Two protons and six neutrons in the 0f7/2 shell with a quadrupole force: bounds on the lowest I = 1, T = 2 level

Two protons and six neutrons occupy one j = 7/2 orbit, a finite basis of 16 states. In MeV,
H = −n₀ − 0.81 n₁ − 0.47 n₂ − 0.05 n₃ + 0.33 n₄ + 0.52 n₅ + 0.33 n₆ − 0.47 n₇,
where n_J counts the pairs of angular momentum J = 0, …, 7 (isospin 1 for even J, 0 for odd). The pair energies are those of a pure quadrupole–quadrupole attraction, rounded. Bound E, the lowest of the two levels with total spin I = 1 and isospin T = 2.

Bounds are rounded outwards (lower ones down, upper ones up), and the certificate's collected terms down. Gaps and percentages come from the printed numbers.

⟨H⟩ depends only on the mean n_J ≥ 0, so minimizing it under any conditions that every state obeys bounds E from below. There are 8·7/2 = 28 pairs, so E ≥ 28·(−1) = −28. Written as a sum over pairs, T² fixes Y = n₀ + n₂ + n₄ + n₆ at T(T + 1)/2 + 3·8·6/8 = 21. Likewise I² fixes X = 2 n₁ + 6 n₂ + 12 n₃ + 20 n₄ + 30 n₅ + 42 n₆ + 56 n₇ at I(I + 1) + 8·6·j(j + 1) = 2 + 756 = 758. These sum rules give −12.70, at n₀ = 86/7, n₆ = 61/7 and n₇ = 7.

The square of the rank-k multipole operator (k = 2, …, 7) can't be negative. Recoupled into pairs, it is G_k = 8 + 2 Σ R_k(J) n_J ≥ 0, with R_k(J) = −8(−1)^J{7/2 7/2 J; 7/2 7/2 k} (a 6j symbol). The isovector one (k ≥ 1) is G′_k = 24 + 2 (Σ_(J even) − 3 Σ_(J odd)) R_k(J) n_J ≥ 0. The SO(5) quasi-spin Casimir gives n₀ = [(8 − v)(14 − v)/4 + t(t + 1) − 6]/8 at seniority v and reduced isospin t. State counting allows (v, t) = (4, 1), so n₀ = 3/4.

Of these 15 inequalities the minimum violates eight. Each step imposes the violated one that raises the bound most. Only the closest runners-up are named, and bounds come from the unrounded minima.
1. G₇ = 8 − (12870 n₀ − 10010 n₁ + 6006 n₂ − 2730 n₃ + 910 n₄ − 210 n₅ + 30 n₆ − 2 n₇)/6435 is −16.6 there. Imposing G₇ ≥ 0 gives E ≥ −7.18, at n₀ ≈ 7.10, n₁ ≈ 4.03, n₆ ≈ 13.90 and n₇ ≈ 2.97. In its place, n₀ ≤ 3/4 would give −8.13, G₃ (which was −23) would give −8.36 and G′₃ (which was −18) would give −9.15.
2. G₃ = 8 − (462 n₀ + 286 n₁ + 22 n₂ − 186 n₃ − 202 n₄ + 6 n₅ + 238 n₆ − 98 n₇)/231 is −24.3 there. Imposing G₃ ≥ 0 gives E ≥ −5.67, at n₁ = 115/72, n₂ ≈ 10.95, n₄ ≈ 1.62, n₆ ≈ 8.43 and n₇ = 389/72. In its place, n₀ ≤ 3/4 would give −6.35, G′₇ (which was −9.1) would give −6.57 and G₅ (which was −9.9) would give −6.85.
3. G′₁ = 24 − (126 n₀ − 354 n₁ + 102 n₂ − 234 n₃ + 46 n₄ − 18 n₅ − 42 n₆ + 294 n₇)/63 is −5.5 there. Imposing G′₁ ≥ 0 gives E ≥ −4.87, at n₁ = 2, n₂ = 88/9, n₄ = 28/11, n₆ = 859/99 and n₇ = 5. In its place, G₆ (which was −1.9) would give −5.29.
4. Imposing n₀ ≥ 3/4 gives E ≥ −4.60, at n₀ = 3/4, n₁ = 2, n₂ = 295/36, n₄ = 163/44, n₆ ≈ 8.35 and n₇ = 5. In its place, G₄ (which was −1.6) would give −4.73.
5. G₆ = 8 + (858 n₀ − 286 n₁ − 286 n₂ + 442 n₃ − 286 n₄ + 106 n₅ − 22 n₆ + 2 n₇)/429 is −0.171 there. Imposing G₆ ≥ 0 gives E ≥ −4.59, at n₀ = 3/4, n₁ ≈ 1.93, n₂ ≈ 8.27, n₃ ≈ 0.0907, n₄ ≈ 3.59, n₆ ≈ 8.40 and n₇ ≈ 4.98.
Now all 15 hold, and G₇ is no longer tight. For a certificate, subtract the conditions with rounded multipliers, collect terms, and give all 28 pairs the lowest coefficient:
H ≥ H − 0.37245 G₃ − 0.14535 G′₁ − 0.28158 (n₀ − 3/4) − 0.032219 G₆ − 0.87796 (Y − 21) − 0.022117 (X − 758)
≥ 28.6872 − 1.1884 n₀ − 1.1884 n₁ − 1.1884 n₂ − 1.1884 n₃ − 1.1884 n₄ − 0.1834 n₅ − 1.1884 n₆ − 1.1885 n₇
≥ 28.6872 − 28·1.1885 ≥ −4.60. The unrounded certificate, which isn't printed, proves the stronger −4.59.
Leaving out one group at a time, the linear program falls to −5.40 without the odd-rank G_k, to −5.28 without the G′_k, to −4.64 without seniority and to −4.60 without the even-rank G_k.

Trial states in this sector bound E from above. The best I = 1, T = 2 vector in 68 determinants (80 ms), with n_J ≈ 0.75, 0.78, 4.98, 1.33, 7.11, 1.85, 8.15, 3.04, gives E ≤ 0.78. (A state of greatest G₂ does as well, to two decimals.) The best vector's excess of 5.38 MeV over −4.60 comes from the certificate's terms (multiplier times value in the unrounded state), led by 0.37245·5.19 for G₃ (36%), 1.0051·1.85 for n₅ (35%) and 0.14535·10.3 for G′₁ (28%).

For O of the form a†a†a† (T1) or a†a†a (T2), the three-body terms of O†O + OO† ≥ 0 cancel, which leaves 37 matrix conditions on the n_J, of size ≤ 8. Step 5 violates 19, above all T2 at rank 9/2 and isospin 1/2. That one implies 47 n₀ + 25 n₁ − 32 n₂ + 149 n₃ − 6 n₄ + 72 n₅ + 14 n₆ − 50 n₇ ≥ 0, where step 5 has −321, and this cut alone gives −2.71. With all 37, a minimum (uncertified) has n_J ≈ 0.75, 1.02, 6.58, 1.21, 5.04, 1.10, 8.63, 3.67.
conditions | E ≥ | gap | time
sum rules | −12.70 | 999% | <1 ms
linear program | −4.59 | 398% | 3 ms
+ T1 | −1.78 | 190% | 30 ms
+ T2 | −1.37 | 159% | 70 ms
Gaps to the upper bound are shares of the 1.35 MeV of binding below 2.13, the mean energy of all T = 2 states. So −1.37 ≤ E ≤ 0.78 MeV, with the lower bound from the T2 row, whose own certificate isn't printed.

Nearby spins have these numbers of levels, two lower bounds and upper bound.
I | levels | linear program | + T1, T2 | E ≤
0 | 3 | −4.68 | −1.79 | −1.28
1 | 2 | −4.59 | −1.37 | 0.78
2 | 8 | −4.55 | −1.69 | −0.80
3 | 6 | −4.43 | −1.27 | 0.14
4 | 10 | −4.26 | −1.47 | −0.24
5 | 7 | −4.04 | −1.25 | 1.02
6 | 9 | −3.78 | −0.98 | 0.17
7 | 5 | −3.47 | −0.40 | 1.44
The lowest T = 2 level lies at or below −1.28. Run on all 13 possible spins, listed or not, the linear program leaves I ≤ 11 for it, the least bound among the rest being −1.07 at I = 12. Adding T1 and T2 leaves I = 0, 1, 2 or 4, the least bound among the rest being −1.27 at I = 3.